Choosing moments to bound the energy of a C₁₂H₁₂ hydrocarbon with one square in the Pariser–Parr–Pople model

The molecule is C₁₂H₁₂, with the SMILES C=CC(=C)C1=CC=C1C(=C)C=C. Its 12 carbons, numbered in that order, have one π orbital each, and the 12 bonds are 1–2–3–4, 5–6–7–8–9–10, 11–12, 3–5, 5–8 and 9–11. The Hamiltonian is H = −Σ tᵢⱼhᵢⱼ + U Σ nᵢ↑nᵢ↓ + Σ Vᵢⱼ(nᵢ − 1)(nⱼ − 1), where hᵢⱼ = Σσ (c†ᵢσ cⱼσ + h.c.) hops along a bond. The hopping tᵢⱼ is 2.6 eV on 1–2, 3–4, 9–10 and 11–12, 2.2 eV on 2–3, 3–5, 8–9 and 9–11, and 2.4 eV on the other bonds, with U = 11.26 eV. The geometry is idealized as flat, with bonds of 1.4 Å, regular rings, radial bonds from the rings and 120° angles in the chains; 1–2–3–5, 2–3–5–8, 5–8–9–11 and 8–9–11–12 are trans. The last sum has each pair of atoms once. At r Å apart, Vᵢⱼ is Ohno's form U/√(1 + (Ur/14.4)²) rounded to 0.01 eV, which at the shortest distances gives 7.59 eV at 1.40 Å, 6.11 eV at 1.98 Å and 5.25 eV at 2.425 Å.

E₀ is the lowest energy of this finite lattice model with 12 π electrons. Which of 11 families of constraints raise a lower bound on it most?

Bounds are rounded outwards (lower ones down, upper ones up), and in the table of candidates, shares between 1.5% and 2% are rounded down. Unless stated otherwise, gaps and percentages come from the printed numbers.

The Hückel levels are ±5.632, ±4.249, ±3.557, ±1.942, ±1.802 and 0 (twice) eV, so 12 free electrons leave an open shell, with two in the two orbitals at 0 eV, at a total of −34.36 eV. With the interaction, the best determinant found, which breaks spin symmetry with |n↑ − n↓| up to 0.60, gives E₀ ≤ −23.33799 eV, and a Lanczos vector of spin 0 over 853,776 determinants gives E₀ ≤ −24.89805 eV. Their difference, 1.56006 eV, serves as the correlation energy.

A ground state makes the matrix ⟨A†B⟩ positive semidefinite for A, B in any list of operators, and has ⟨A†(Σnᵢ − 12)⟩ = 0, so the least ⟨H⟩ under these conditions is a lower bound. The first list has 1, cᵢσ, nᵢ, nᵢ↑nᵢ↓, cᵢ↑cᵢ↓, the spins Sᵢ and their adjoints. Averaging over spin rotations, particle–hole conjugation and the symmetry (1↔12, 2↔11, 3↔9, 4↔10, 5↔8, 6↔7) leaves 171 unknown moments, and the bound is −34.36331 eV, which up to rounding is no better than dropping the interaction. No state has the optimal moments found. They make atom 2 empty, single and double with probabilities p₀ = 0.000, p₁ = 1.000 and p₂ = 0.000, for which Cauchy–Schwarz limits √(⟨h₁₂⟩² + ⟨h₂₃⟩²) to √(8p₁)(√p₀ + √p₂) = 0.00, yet they have √(1.866² + 0.713²) = 2.00.

At atom 3 the equations of motion are
  [c₃↑, H] = −2.2c₂↑ − 2.6c₄↑ − 2.2c₅↑ + 11.26n₃↓c₃↑ + φc₃↑,
  [n₃↓c₃↑, H] = 11.26n₃↓c₃↑ + φn₃↓c₃↑ − 2.2(n₃↓c₂↑ − S⁻₃c₂↓ + c†₂↓c₃↑c₃↓) − 2.6(n₃↓c₄↑ − S⁻₃c₄↓ + c†₄↓c₃↑c₃↓) − 2.2(n₃↓c₅↑ − S⁻₃c₅↓ + c†₅↓c₃↑c₃↓),
where φ = 7.59(n₂ − 1) + 7.59(n₄ − 1) + 7.59(n₅ − 1) + 5.25(n₁ − 1) + … is the potential of the other atoms.
They suggest some of these 11 candidates, each taken together with adjoints, spin-rotated images and i ↔ j:
- Hubbard operators: nᵢ↓cᵢ↑ on the 12 atoms
- bond hops: c†ᵢσ cⱼσ′ on the 12 bonds
- bond pairs: cᵢσ cⱼσ′ on the 12 bonds
- spin-dressed electrons: Sᶻᵢcⱼ↑ + S⁻ᵢcⱼ↓ on the 12 bonds
- charge-dressed electrons: nᵢcⱼ↑ on the 12 bonds
- pair-dressed holes: c†ⱼ↓cᵢ↑cᵢ↓ on the 12 bonds
- electron triples: cᵢ↑cᵢ↓cⱼ↑ on the 12 bonds
- spin twists: Sᵢ×Sⱼ on the 12 bonds
- distant spin dressings: Sᶻᵢcₖ↑ + S⁻ᵢcₖ↓ on the 14 pairs i, k two bonds apart
- three-site operators: the spin-½ parts of c†cc, one factor per atom, on the 16 connected triples
- three-site density matrices: ρ ⪰ 0 on the 16 connected triples

Each round tries every candidate left. The table gives the share of the remaining gap that it closes, and the best is kept. A row ends when its family is kept. We stop after six rounds. Figures for sets whose bounds aren't printed use unrounded values.

candidate | round 1 | round 2 | round 3 | round 4 | round 5 | round 6
Hubbard operators | 51% | 20% | 15% | 9% | 17% | 14%
bond hops | 76%
bond pairs | 33% | 9% | 40% | 1% | 10% | 1%
spin-dressed electrons | 0% | 32%
charge-dressed electrons | 47% | 7% | 31% | 18% | 20% | 19%
pair-dressed holes | 36% | 10% | 27% | 14% | 21%
electron triples | 0% | 6% | 18% | <0.1% | 0.3% | 0.2%
spin twists | 0% | 1% | 0.1% | 1% | 1% | 1%
distant spin dressings | 0% | 4% | 1% | 1.9% | 11% | 11%
three-site operators | 0% | 25% | 38% | 48%
three-site density matrices | 59% | 24% | 52%

round | added | moments | largest block | seconds for the kept set | E₀ ≥ | gap/correlation energy
1 | bond hops | 365 | 14 | 0.2 | −27.15035 | 144%
2 | spin-dressed electrons | 487 | 18 | 0.4 | −26.42243 | 98%
3 | three-site density matrices | 717 | 18 | 1.1 | −25.63736 | 47%
4 | three-site operators | 2051 | 66 | 13 | −25.28547 | 25%
5 | pair-dressed holes | 2593 | 78 | 21 | −25.20370 | 20%
6 | charge-dressed electrons | 3195 | 90 | 34 | −25.14483 | 16%

The spin-dressed electrons work together with the bond hops: they raise the bound by under 0.001 eV in round 1, but by 0.72792 eV in round 2. Once the bond hops are in, the gain from three-site density matrices falls from 5.604 eV to 0.535 eV. Leaving one family out of the final set multiplies its gap by 4.7 (bond hops), 2.7 (spin-dressed electrons), 1.01 (three-site density matrices), 2.2 (three-site operators), 1.25 (pair-dressed holes) and 1.24 (charge-dressed electrons).

Here are some uncertified moments of the optima found, beside the symmetry-averaged trial state's. Some spin correlations are left out.

moment | round 1 | round 2 | round 6 | trial state
⟨n₁↑n₁↓⟩ | 0.160 | 0.162 | 0.166 | 0.167
⟨n₂↑n₂↓⟩ | 0.177 | 0.180 | 0.181 | 0.181
⟨n₃↑n₃↓⟩ | 0.175 | 0.198 | 0.194 | 0.196
⟨n₄↑n₄↓⟩ | 0.132 | 0.145 | 0.149 | 0.156
⟨n₅↑n₅↓⟩ | 0.113 | 0.155 | 0.149 | 0.149
⟨h₁₂⟩ | 1.743 | 1.752 | 1.775 | 1.794
⟨h₂₃⟩ | 0.689 | 0.691 | 0.648 | 0.600
⟨h₃₄⟩ | 1.518 | 1.521 | 1.556 | 1.611
⟨h₃₅⟩ | 0.905 | 0.883 | 0.812 | 0.752
⟨h₅₆⟩ | 0.973 | 0.952 | 0.859 | 0.859
⟨S₁·S₂⟩ | – | −0.429 | −0.445 | −0.451
⟨S₂·S₃⟩ | – | −0.063 | −0.070 | −0.056
⟨S₃·S₄⟩ | – | −0.314 | −0.358 | −0.374
⟨S₃·S₅⟩ | – | −0.103 | −0.124 | −0.104

The mean occupations per one-electron orbital, each rounded on its own, are:

level | round 1 | round 2 | round 6 | trial state
−5.632 | 1.991 | 1.987 | 1.964 | 1.965
−4.249 | 1.978 | 1.969 | 1.957 | 1.955
−3.557 | 1.976 | 1.969 | 1.943 | 1.939
−1.942 | 1.938 | 1.938 | 1.917 | 1.910
−1.802 | 1.949 | 1.942 | 1.907 | 1.895
0.000 | 1.000 | 1.000 | 1.000 | 1.000
1.802 | 0.051 | 0.058 | 0.093 | 0.105
1.942 | 0.062 | 0.062 | 0.083 | 0.090
3.557 | 0.024 | 0.031 | 0.057 | 0.061
4.249 | 0.022 | 0.031 | 0.043 | 0.045
5.632 | 0.009 | 0.013 | 0.036 | 0.035

With the multipliers checked in interval arithmetic, the families kept give −25.14483 ≤ E₀ ≤ −24.89805 eV.